SU(4) electrons at fillings 1/3, 2/3 and 11/10 of the n = 1 Landau level, with Yukawa repulsion

Electrons with four degenerate flavours on the infinite plane are confined to the n = 1 Landau level, with ν particles per flux quantum. Lengths are in magnetic lengths ℓ, and energies in e²/ℓ. The pair potential is v(r) = exp(−0.8r)/r, with transform v̂(k) = 2π/√(k² + 0.64). The level's form factor is F = 1 − (1/2)x, with x = k². We bound ε, the least interaction energy per particle less the uniform mean field, over all flavour states, in this projected model.

Bounds are rounded outwards: lower ones and their terms down, and upper ones (the trial states' energies) up. Gaps and percentages come from the printed numbers.

The guiding centres Rⱼ have a structure factor s = ⟨|Σⱼ exp(ik·Rⱼ)|²⟩/N ≥ 0, averaged over angles and without the mean density's peak. Write x = k² and [f] = ∫s f exp(−x/2) dx. A particle has on average aₘ = 2ν − 2(−1)ᵐ + [Lₘ] ≥ 0 partners of relative angular momentum m, with Laguerre's Lₘ(x). Swapping a pair's flavours gives −(−1)ᵐ, so the SU(4) generators' structure factor, also nonnegative, has moments [Lₘ]′ = 15/2 − (5/4)aₘ for even m and −15/2 + (3/4)aₘ for odd m. With U = (1 − (1/2)x)² v̂/(4π), ε = ε₀ + [U]/2, where ε₀ = −½∫U exp(−x/2) dx = −0.26470, rounded down. Since s ≥ 0, any W ≤ U has [W] ≤ [U], and any Y ≥ 0 has [Y] ≥ 0. A certificate is a W whose moment the constraints bound from below. Interval arithmetic proves each inequality for all x > 0.

ν = 1/3.
W = 0.09L₀ + 0.09L₂ + 0.01L₃ = 0.19 − 0.21x + 0.12x²/2 − 0.01x³/6 ≤ U

x | 0.5 | 1 | 2.3 | 4 | 8.9 | 15
U | 0.2634 | 0.0976 | 0.0066 | 0.2321 | 1.927 | 5.342
W | 0.0998 | 0.0383 | 0.0041 | 0.2033 | 1.899 | 4.915

So [W] = 0.34 − 0.38ν + 0.09a₀ + 0.09a₂ + 0.01a₃, and ε ≥ −0.26470 + 0.10666 = −0.15804.

ν = 2/3.
W = 0.087575L₀ + 0.0857L₂ + 0.0073L₃ = 0.180575 − 0.1933x + 0.1076x²/2 − 0.0073x³/6 ≤ U
Y = 0.0001L₀ ≥ 0

x | 0.5 | 1 | 2.1 | 4 | 7 | 12.8
U | 0.2634 | 0.0976 | 0.0008 | 0.2321 | 1.131 | 3.977
W | 0.0972 | 0.0399 | 0.0006 | 0.1903 | 1.046 | 3.969
Y | 0.0001 | 0.0001 | 0.0001 | 0.0001 | 0.0001 | 0.0001

So [W] − [Y]′ = 0.3312 − 0.36115ν + 0.0877a₀ + 0.0857a₂ + 0.0073a₃, and ε ≥ −0.26470 + 0.04521 = −0.21949.

ν = 11/10. No short certificate was found that gains much.

Upper bounds come from Hartree–Fock states with full flavours and one partly filled. Uniform occupation f of a flavour gives its particles fε₀. Each crystal starts as named and is iterated towards self-consistency, which changes its pattern where marked.

State | ν = 1/3 | ν = 2/3 | ν = 11/10
uniform occupation | −0.0882 | −0.1764 | −0.2430
stripes | −0.1268 (period 4.9) | −0.1957 (period 4.9) | −0.2455 (period 5.8)
triangular Wigner crystal | −0.1297 | −0.1972 (of holes) | −0.2461
triangular crystal of 2-particle bubbles | −0.1276 | −0.1961 (of holes) | −0.2459 (relaxed to a honeycomb)
triangular crystal of 3-particle bubbles | −0.1083 | −0.1865 (of holes) | –

Optimized lower bounds follow, first from the pair constraints up to a given m, and last with one group of them left out.

Constraints | ν = 1/3 | ν = 2/3 | ν = 11/10 | Time
s ≥ 0 alone | −0.2647 | −0.2647 | −0.2647 | –
m ≤ 1 | −0.2647 | −0.2647 | −0.2647 | 0.03 s
m ≤ 3 | −0.1550 | −0.2190 | −0.2647 | 0.05 s
m ≤ 5 | −0.1547 | −0.2190 | −0.2647 | 0.08 s
m ≤ 7 | −0.1544 | −0.2189 | −0.2647 | 0.09 s
m ≤ 11 | −0.1542 | −0.2189 | −0.2647 | 0.1 s
m ≤ 15 | −0.1542 | −0.2189 | −0.2647 | 0.2 s
m ≤ 19 | −0.1542 | −0.2189 | −0.2647 | 0.2 s
m ≤ 18 without aₘ ≥ 0 | −0.2647 | −0.2647 | −0.2647 | –
m ≤ 19 without the flavour channel | −0.1542 | −0.2189 | −0.2647 | –

With gaps relative to the best trial energy:
At ν = 1/3, −0.1542 ≤ ε ≤ −0.1297 (19%); at maximal polarization, the pair constraints of the one partly filled flavour give ε ≥ −0.1538.
At ν = 2/3, −0.2189 ≤ ε ≤ −0.1972 (11%); at maximal polarization, the pair constraints of the one partly filled flavour give ε ≥ −0.2093.
At ν = 11/10, −0.2647 ≤ ε ≤ −0.2461 (7.6%); at maximal polarization, the pair constraints of the one partly filled flavour give ε ≥ −0.2463.

The first amplitudes at the relaxations' optima are uncertified, and 0 means under 0.0005. They're left out for ν = 11/10.

m | 0 | 1 | 2 | 3 | 4 | 5 | 6 | 7
pseudopotential Vₘ | 0.236 | 0.0931 | 0.158 | 0.0549 | 0.0284 | 0.0167 | 0.0106 | 0.00707
ν = 1/3: aₘ with pair constraints | 0 | 0.08 | 0 | 0 | 0 | 5.30 | 0.78 | 0
in the best trial state | 0 | 0.28 | 0 | 1.40 | 0 | 2.08 | 0 | 1.52
ν = 2/3: aₘ with pair constraints | 0 | 2.33 | 0 | 0 | 3.60 | 2.28 | 0 | 0
in the best trial state | 0 | 2.14 | 0 | 2.70 | 0 | 3.04 | 0 | 2.76